Pairing of 12 active protons in orbits of a spherical Nilsson potential: quasi-spin bounds

Above a frozen core, the model keeps four levels (0g7/2, 1d5/2, 0h11/2, 1d3/2) at ε = 0, 0.6, 2, 3 MeV, with room for 4, 3, 6, 2 time-reversed pairs. Of the 12 protons, one in 1d5/2 and one in 0h11/2 stay unpaired (seniority 2), and their fixed energy 2.6 is left out. With p_j pairs in level j, and S₊ = Σ S_j₊ creating a pair in any state,
H = 1.2 p₂ + 4 p₃ + 6 p₄ − G S₊S₋, G = 1 MeV.
Bound the lowest energy E in this sector.

Bounds are rounded outwards (lower ones down, upper ones up), and the terms that go into them to the safe side. Gaps come from the printed numbers, unless stated otherwise.

Blocking leaves Ω = 4, 2, 5, 2 places for 5 pairs. The levels are quasi-spins 2, 1, 5/2, 1, with S_j₊S_j₋ = p_j(Ω_j − p_j + 1). The Fermi sea p = (4, 1, 0, 0) gives E ≤ 1.2 − 1·(4·1 + 1·2) = −4.8. The total quasi-spin is ≤ 13/2, so its Casimir gives S₊S₋ ≤ 5·9 = 45 and E ≥ 1.2 − 1·45 = −43.8. The state φ that attains 45 fills each level to 5/13, and has energy (5/13)·34.4 − 45 ≤ −31.76.

Pair vibrations (RPA). Close the lowest two levels, with six pairs and energy 2.4. Let b = S_j₋/√Ω_j above and S_j₊/√Ω_j below. Then b†b is at most the number of excitations and [b, b†] ≤ 1, so Bogoliubov's sum of squares for true bosons, if stable, still bounds H from below. Give the bosons the coupling 0.13, and bound the other 0.87 of G by the Casimir. The modes solve
4/z + 2/(z − 1.2) + 5/(4 − z) + 2/(6 − z) = 1/0.13.
At z = 1.938 the left side is at most 2.0640 + 2.7101 + 2.4249 + 0.4924 < 1/0.13, so this chemical potential is stable, and the roots below that are ≤ 0.464 and 1.938. Their shifts from the closed levels give the zero-point energy, and the missing pair counts at the chemical potential, so E ≥ 2.4 − 1.938 − (0.464 − 0) − (1.938 − 1.2) − 0.87·45 ≥ −39.89.

Schur complement. The state φ draws 5 of 13 places without replacement, so its energy variance is (5·8/12)·[154.88/13 − (34.4/13)²] ≤ 16.373. Orthogonal to φ the quasi-spin is ≤ 11/2, so S₊S₋ ≤ 4·8 and H ≥ 1.2 − 1·32 = −30.8. With φ's energy rounded down, the lower root of (−31.77 − E)(−30.8 − E) = 16.373 gives E ≥ −35.37.

Barta. No off-diagonal element of H is positive, so E is at least the least local energy Hψ/ψ of any ψ > 0. With the amplitude Π x_j^p_j on each placement of the 5 pairs, Hψ/ψ = Σ 2ε_j p_j − G[5 + (Σ p_j/x_j)(Σ (Ω_j − p_j) x_j)]. For x = 1, 0.898, 0.728, 0.639, the five lowest of the 35 fillings p and the highest are
(0, 0, 5, 0): 20 − 1·(5 + 6.8682·7.074) ≥ −33.59
(0, 0, 3, 2): 24 − 1·(5 + 7.251·7.252) ≥ −33.59
(0, 0, 4, 1): 22 − 1·(5 + 7.0595·7.163) ≥ −33.57
(4, 1, 0, 0): 1.2 − 1·(5 + 5.114·5.816) ≥ −33.55
(3, 2, 0, 0): 2.4 − 1·(5 + 5.228·5.918) ≥ −33.54
(3, 0, 0, 2): 12 − 1·(5 + 6.13·6.436) ≥ −32.46
So E ≥ −33.59.

Two-level pieces. Write H as a sum of three pieces, each with one step of the spectrum and a share of G, so that E is at least the sum of their minima. With q pairs above level k, a piece is tridiagonal in q, for two quasi-spins that Perron–Frobenius makes maximal.
k | piece | quasi-spins | q | lowest ≥
1 | 1.2 q − 0.22 S₊S₋ | 2, 9/2 | 1 to 5 | −6.117
2 | 2.8 q − 0.55 S₊S₋ | 3, 7/2 | 0 to 5 | −18.126
3 | 2 q − 0.23 S₊S₋ | 11/2, 1 | 0 to 2 | −9.298
Piece 1 has diagonal (−1.66, −2.44, −2.34, −1.36, 0.5) and off-diagonal −0.22·(8, √126, 12, 10). Shifted by 6.117, its pivots are 4.46, 2.98, 1.73, 0.733, 0.012 > 0.
Piece 2 has diagonal (−5.5, −7.65, −7.6, −5.35, −0.9, 5.75) and off-diagonal −0.55·(√70, 12, √180, √160, √90). Shifted by 18.126, its pivots are 12.6, 8.80, 5.58, 3.01, 1.15, 0.11 > 0.
Piece 3 has diagonal (−8.05, −5.82, −2.67) and off-diagonal −0.23·(√70, 8). Shifted by 9.298, its pivots are 1.25, 0.511, 0.00065 > 0.
Summing all three, E ≥ −33.55.

The projected BCS state (S₁₊ + 0.91 S₂₊ + 0.73 S₃₊ + 0.63 S₄₊)⁵|blocked⟩/5! has a squared norm of about 198, the t⁵ coefficient of (1 + t)⁴ (1 + 0.8281 t)² (1 + 0.5329 t)⁵ (1 + 0.3969 t)². It has ⟨p⟩ ≈ 1.96, 0.879, 1.64, 0.523 and, from unrounded values, Σ 2ε_j⟨p_j⟩ ≤ 10.7338 and ⟨S₊S₋⟩ ≥ 43.75265, so E ≤ 10.7338 − 1·43.75265 ≤ −33.0188. Barta's least and greatest local energies Hψ/ψ for a converged ψ > 0 (35 components, 10 ms) give −33.0196 ≤ E ≤ −33.0195, with ⟨p⟩ ≈ 1.96, 0.877, 1.64, 0.525. That upper bound is a gain of 28.2195 MeV on the sea, of which this projected state misses 0.0025%.

The column G = 1 gives the gap from each lower bound above to −33.0195, as a share of that gain. The other two use their own gains, and retuned, unrounded bounds.
method | G = 0.25 | G = 1 | G = 4 | time
Casimir | 305% | 38% | 8.1% | <1 ms
bosons | 142% | 24% | 5.4% | 70 ms
Schur | 236% | 8.3% | 0.063% | <1 ms
Barta | 44% | 2.0% | 0.096% | 20 ms
two-level pieces | 34% | 1.9% | 0.097% | 20 ms